When does a Dirac level dive? Critical couplings of the well 1/(√r + r) in two dimensions

In the continuum in two dimensions (ħ = c = 1, unit mass), the radial Dirac equations are G′ + κG/r = (1 + E − V)F and F′ − κF/r = (1 − E + V)G. Here V = −ζf, with f = 1/(√r + r). For κ = −1/2, 1/2 and −3/2, bound the ζ at which the lowest level reaches the lower continuum, E = −1. Errors are relative to that ζ.

Bounds are rounded outwards (lower ones down, upper ones up). Errors come from the printed numbers.

At E = −1, eliminating F leaves the form ∫[(G′ + κG/r)²/(ζf) + (2 − ζf)G²] dr, which is positive until the level dives. Completing the square with any y(r) gives ζ ≥ inf L, where L = (2 + y′ − 2κy/r)/((1 + y²)f). Setting the form to zero for a trial G, with averages in G², gives ζ ≤ (1 + √(1 + PK))/P, with P = ⟨f⟩ and K = ⟨(G′/G + κ/r)²/f⟩. From a simple start, and with coefficients from convex optimization, each step adds the term that does best and can be rounded and proved in interval arithmetic, with near ties going to the shorter formula. A few of the others, picked by rank, are compared with it, using unrounded and uncertified optima. The tables give L at a few radii, the lower bound's error, and the time to round and prove it. Errors are measured from the middle of a validated node count's interval.

Take κ = −1/2.
1. With y = 0.7, L = (2 + 0.7/r)/(1.49f) ≥ 2.38, tightest at r ≈ 0.19.
2. Adding ln(1 + 10r) removes 91% of the error. That gain would be 94% as large with 1/(0.5 + r) and 63% with r/(0.25 + r²). With y = 0.24 + 0.376 ln(1 + 10r), y′ + y/r = 0.24/r + 0.376(ln(1 + 10r)/r + 10/(1 + 10r)) and L ≥ 2.928, tightest at r ≈ 0.045 and 0.45.
3. Adding r/(0.25 + r²) removes 46% of the error. That gain would be 95% as large with r e^(−2r) and 17% with 1/(0.2 + r). With y = 0.234 + 0.43 ln(1 + 10r) − 0.072r/(0.25 + r²), y′ + y/r = 0.234/r + 0.43 ln(1 + 10r)/r + 4.3/(1 + 10r) − 0.576/(1 + 4r²)² and L ≥ 2.952, tightest at r ≈ 0.046, 0.27 and 0.84.
4. Adding 1/(0.01 + r) removes 63% of the error. That gain would be 67% as large with r/(0.0001 + r²) and 6.8% with √r. With y = 7/30 + 0.432 ln(1 + 10r) − 0.0804r/(0.25 + r²) − 0.00179/(0.01 + r), y′ + y/r = 7/(30r) + 0.432(ln(1 + 10r)/r + 10/(1 + 10r)) − 0.6432/(1 + 4r²)² − 0.179/(r(1 + 100r)²) and L ≥ 2.97, tightest at r ≈ 0.031, 0.26 and 0.91.
A node count gives 2.9806 < ζ < 2.9807.
step | L(0.01) | L(0.073) | L(0.25) | L(0.64) | L(2) | error | time
1 | 5.32 | 2.67 | 2.42 | 2.99 | 5.38 | 20% | 10 ms
2 | 3.374 | 2.944 | 2.948 | 2.944 | 3.360 | 1.8% | 70 ms
3 | 3.363 | 2.961 | 2.953 | 2.956 | 3.098 | 0.96% | 0.2 s
4 | 3.009 | 2.988 | 2.970 | 2.977 | 3.100 | 0.36% | 0.4 s
G = √r e^(−2.5r) has P ≈ 1.34306 and K = ⟨2.5²/f⟩ = 5/2 + 15√5 √π/16 ≈ 6.21562, so ζ ≤ 3.022 (1.4%).

Take κ = 1/2.
1. With y = −0.7, L = (2 + 0.7/r)/(1.49f) ≥ 2.38, tightest at r ≈ 0.19.
2. Adding ln(1 + 50r) removes 85% of the error. That gain would be 95% as large with 1/(0.2 + r). With y = −2 + 0.614 ln(1 + 50r), y′ − y/r = 2/r + 0.614(50/(1 + 50r) − ln(1 + 50r)/r) and L ≥ 3.7, tightest at r ≈ 0.11 and 1.3.
3. Adding 1/(0.01 + r) removes 87% of the error. That gain would be 86% as large with 1/√r. With y = −1.63 + 0.508 ln(1 + 50r) − 0.0402/(0.01 + r), y′ − y/r = 1.63/r + 0.508(50/(1 + 50r) − ln(1 + 50r)/r) + 4.02(1 + 200r)/(r(1 + 100r)²) and L ≥ 3.898, tightest at r ≈ 0.067 and 0.48.
A node count gives 3.9286 < ζ < 3.9287.
step | L(0.007) | L(0.059) | L(0.21) | L(0.61) | L(2) | error | time
1 | 6.21 | 2.81 | 2.39 | 2.94 | 5.38 | 39% | 8 ms
2 | 6.00 | 3.79 | 3.77 | 3.81 | 3.80 | 5.8% | 60 ms
3 | 4.077 | 3.899 | 3.909 | 3.904 | 4.409 | 0.78% | 0.1 s
G = r^(3/2) e^(−4r) has P ≈ 0.966983 and K = ⟨(2/r − 4)²/f⟩ = 8/3 + 19√2 √π/8 ≈ 8.61991, so ζ ≤ 4.20 (6.9%). G = r^(3/2) e^(−5.6√r) has P ≈ 1.00449 and K = ⟨(2/r − 2.8/√r)²/f⟩ = 14476/1875 ≈ 7.72053, so ζ ≤ 3.942 (0.34%).

Take κ = −3/2.
1. With y = 0.7, L = (2 + 2.1/r)/(1.49f) ≥ 5.01, tightest at r ≈ 0.45.
2. Adding ln(1 + 5r) removes 95% of the error. That gain would be 98% as large with 1/(1 + r). With y = 0.24 + 0.391 ln(1 + 5r), y′ + 3y/r = 0.72/r + 0.391(3 ln(1 + 5r)/r + 5/(1 + 5r)) and L ≥ 5.453, tightest at r ≈ 0.77.
3. Adding e^(−2r) removes 79% of the error. That gain would be 95% as large with r/(1 + r²). With y = −0.02 + 0.5266 ln(1 + 5r) + 0.251e^(−2r), y′ + 3y/r = −0.06/r + 0.5266(3 ln(1 + 5r)/r + 5/(1 + 5r)) + 0.251(3/r − 2)e^(−2r) and L ≥ 5.4697, tightest at r ≈ 0.58.
A node count gives 5.47413 < ζ < 5.47414.
step | L(0.08) | L(0.24) | L(0.51) | L(0.98) | L(2) | error | time
1 | 6.88 | 5.27 | 5.03 | 5.48 | 6.99 | 8.5% | 10 ms
2 | 5.525 | 5.467 | 5.463 | 5.461 | 5.642 | 0.39% | 50 ms
3 | 5.5392 | 5.4712 | 5.4699 | 5.4709 | 5.4786 | 0.081% | 0.1 s
G = r^(3/2) e^(−3.1r) has P ≈ 0.809959 and K = ⟨3.1²/f⟩ ≈ 13.6820, so ζ ≤ 5.527 (0.97%). G = r² e^(−6.2√r) has P ≈ 0.813497 and K = ⟨(0.5/r − 3.1/√r)²/f⟩ = 846641/63000 ≈ 13.4387, so ζ ≤ 5.4756 (0.027%).

The local and trial bounds alone prove that κ = −1/2 dives before κ = 1/2, and prove that κ = 1/2 dives before κ = −3/2.